Local energies of the spin-(1, ½) XYZ bond-alternating chain with single-ion anisotropy

Each cell n ∈ ℤ has spins aₙ and bₙ of lengths 1 and ½ (ħ = 1), and

H = Σₙ [aˣₙbˣₙ + 0.5 aʸₙbʸₙ + 0.8 aᶻₙbᶻₙ − 1.5 bˣₙaˣₙ₊₁ − 0.75 bʸₙaʸₙ₊₁ − 1.2 bᶻₙaᶻₙ₊₁ + (aᶻₙ)²].

Bound the ground-state energy per cell, e, by Barta's inequality with Jastrow functions.

Bounds are rounded outwards (lower ones down, upper ones and ⟨H⟩ up). Gaps come from the printed bounds.

Turning a₁, b₂, a₃, b₄, … by π about z leaves no positive off-diagonal element. The ground state is then nonnegative, so for any ψ > 0, e is an average of the local energy Hψ/ψ per cell over configurations, and at least its minimum. For spins of length s and z component m, put ψ = φ Π √binomial(2s, s + m). A step from m to m ± 1 then contributes s ∓ m in place of a square root. A pattern lists the sites in the order a₁, b₁, a₂, … and repeats. In patterns, +, 0 and − are m = 1, 0 and −1.

For φ = 1 the local energy is 0.175 on +↑, −0.675 on +↓, −1.25 on 0↑, −0.25 on +↑+↓, −1.1875 on +↓0↑ and −1.125 on +↓−↑, and a search of all patterns finds nothing lower than −1.25.

For φ = Πₙ u^((aᶻₙ)²), lowering aᶻₙ and lowering bᶻₙ multiplies φ by u^(−2aᶻₙ + 1); lowering aᶻₙ and raising bᶻₙ, by u^(−2aᶻₙ + 1); lowering bᶻₙ and lowering aᶻₙ₊₁, by u^(−2aᶻₙ₊₁ + 1); lowering bᶻₙ and raising aᶻₙ₊₁, by u^(2aᶻₙ₊₁ + 1) (with the values before the move).

pattern | local energy | at u = 19/20
+↑ | 0.8 − 0.625u⁻¹ | 0.1421
+↓ | 1.2 − 1.875u⁻¹ | −0.7737
0↑ | −1.25u | −1.1875
+↑+↓ | 1 − 1.25u⁻¹ | −0.3158
+↓0↑ | −0.5625u⁻¹ − 0.625u | −1.1859
+↓−↑ | −1.125u⁻¹ | −1.1842

Each piece of the local energy depends on at most two consecutive spins, so a configuration is a path through overlapping words, and the lowest is a cycle. The table shows a few, including the lowest from a search of them all, the pattern 0↑, so e ≥ −1.1875.

For φ = Πₙ u^((aᶻₙ)²) v^(2 aᶻₙbᶻₙ) w^(2 bᶻₙaᶻₙ₊₁), lowering aᶻₙ and lowering bᶻₙ multiplies φ by u^(−2aᶻₙ + 1) v^(−2aᶻₙ + 1) w^(−2bᶻₙ₋₁ − 2aᶻₙ₊₁); lowering aᶻₙ and raising bᶻₙ, by u^(−2aᶻₙ + 1) v^(2aᶻₙ − 1) w^(−2bᶻₙ₋₁ + 2aᶻₙ₊₁); lowering bᶻₙ and lowering aᶻₙ₊₁, by u^(−2aᶻₙ₊₁ + 1) v^(−2aᶻₙ − 2bᶻₙ₊₁) w^(−2aᶻₙ₊₁ + 1); lowering bᶻₙ and raising aᶻₙ₊₁, by u^(2aᶻₙ₊₁ + 1) v^(−2aᶻₙ + 2bᶻₙ₊₁) w^(−2aᶻₙ₊₁ − 1).

pattern | local energy | at u = 10/13, v = 13/15, w = 15/14
+↑ | 0.8 − 0.375u⁻¹v⁻³w⁻¹ − 0.25u⁻¹v⁻¹w⁻³ | −0.2039
+↓ | 1.2 − 0.75u⁻¹vw³ − 1.125u⁻¹v³w | −0.8593
0↑ | −0.5625uv⁻¹w − 0.6875uvw⁻¹ | −0.9627
+↑+↓ | 1 − 0.3125u⁻¹v⁻¹w⁻¹ − 0.9375u⁻¹vw | −0.5692
+↑−↓ | 2 − 1.125u⁻¹v⁻³w − 0.25u⁻¹v⁻¹w³ | −0.8684
+↓0↑ | −0.5625u⁻¹vw⁻¹ − 0.1875uv⁻¹w⁻³ − 0.34375uvw⁻¹ − 0.09375uv³w | −0.9910
0↑0↓ | −0.9375uv⁻¹w⁻¹ − 0.3125uvw | −0.99984
+↓0↑−↑0↓ | 0.6 − 0.9375u⁻¹vw − 0.1875uv⁻¹w − 0.28125uvw⁻¹ − 0.0625uvw³ − 0.09375uv³w | −0.9865

With words of four spins, the search finds no cycle below the pattern 0↑0↓, so e ≥ −0.9999.

A matrix-product state of bond dimension 16 gives e ≤ −0.909510. Each row below optimizes one factor for every product of z components of its type and of even degree. Distances count places in the order above. The factors printed above were simplified, so a row of the same type can do better. A gap is the distance to −0.909510 as a fraction of that bound's depth below the infinite-temperature energy of 2/3.

products | factors | e ≥ | gap | some lowest patterns | ⟨H⟩ in ψ | time
one site | 1 | −1.186 | 18% | 0↑, +↓−↑ | −0.774 | 0.01 s
pairs, distance ≤ 1 | 3 | −0.988 | 5.0% | +↑−↓, 0↑0↓, 0↓−↑ | −0.891 | 0.03 s
pairs, distance ≤ 2 | 5 | −0.971 | 3.9% | +↑−↓, 0↑0↓, 0↑−↑ | −0.9014 | 0.02 s
pairs, distance ≤ 3 | 7 | −0.957 | 3.0% | +↑−↓, +↑+↑−↓−↓, +↓0↑−↑0↓ | −0.9024 | 0.04 s
pairs, distance ≤ 4 | 9 | −0.953 | 2.8% | +↑−↓, 0↑0↓, +↑+↑−↓−↓ | −0.9033 | 0.2 s
degree ≤ 4, distance ≤ 2 | 9 | −0.946 | 2.3% | +↑, +↓−↑, 0↑0↓ | −0.9066 | 0.04 s
degree ≤ 4, distance ≤ 3 | 19 | −0.924 | 0.92% | +↓0↓0↑, 0↑0↓−↑, +↓0↑−↑0↓ | −0.90884 | 0.2 s

So local energies and that state give −0.924 ≤ e ≤ −0.909510. The lower bound comes from the optimized factors of the row “degree ≤ 4, distance ≤ 3”, by a separate certificate that is not printed. For comparison, locally translation-invariant density matrices on six spins give e ≥ −0.909546 (0.4 s), a gap of 0.000036, which is 403 times narrower than the 0.014490 of local energies. Altogether, with those density matrices, −0.909546 ≤ e ≤ −0.909510.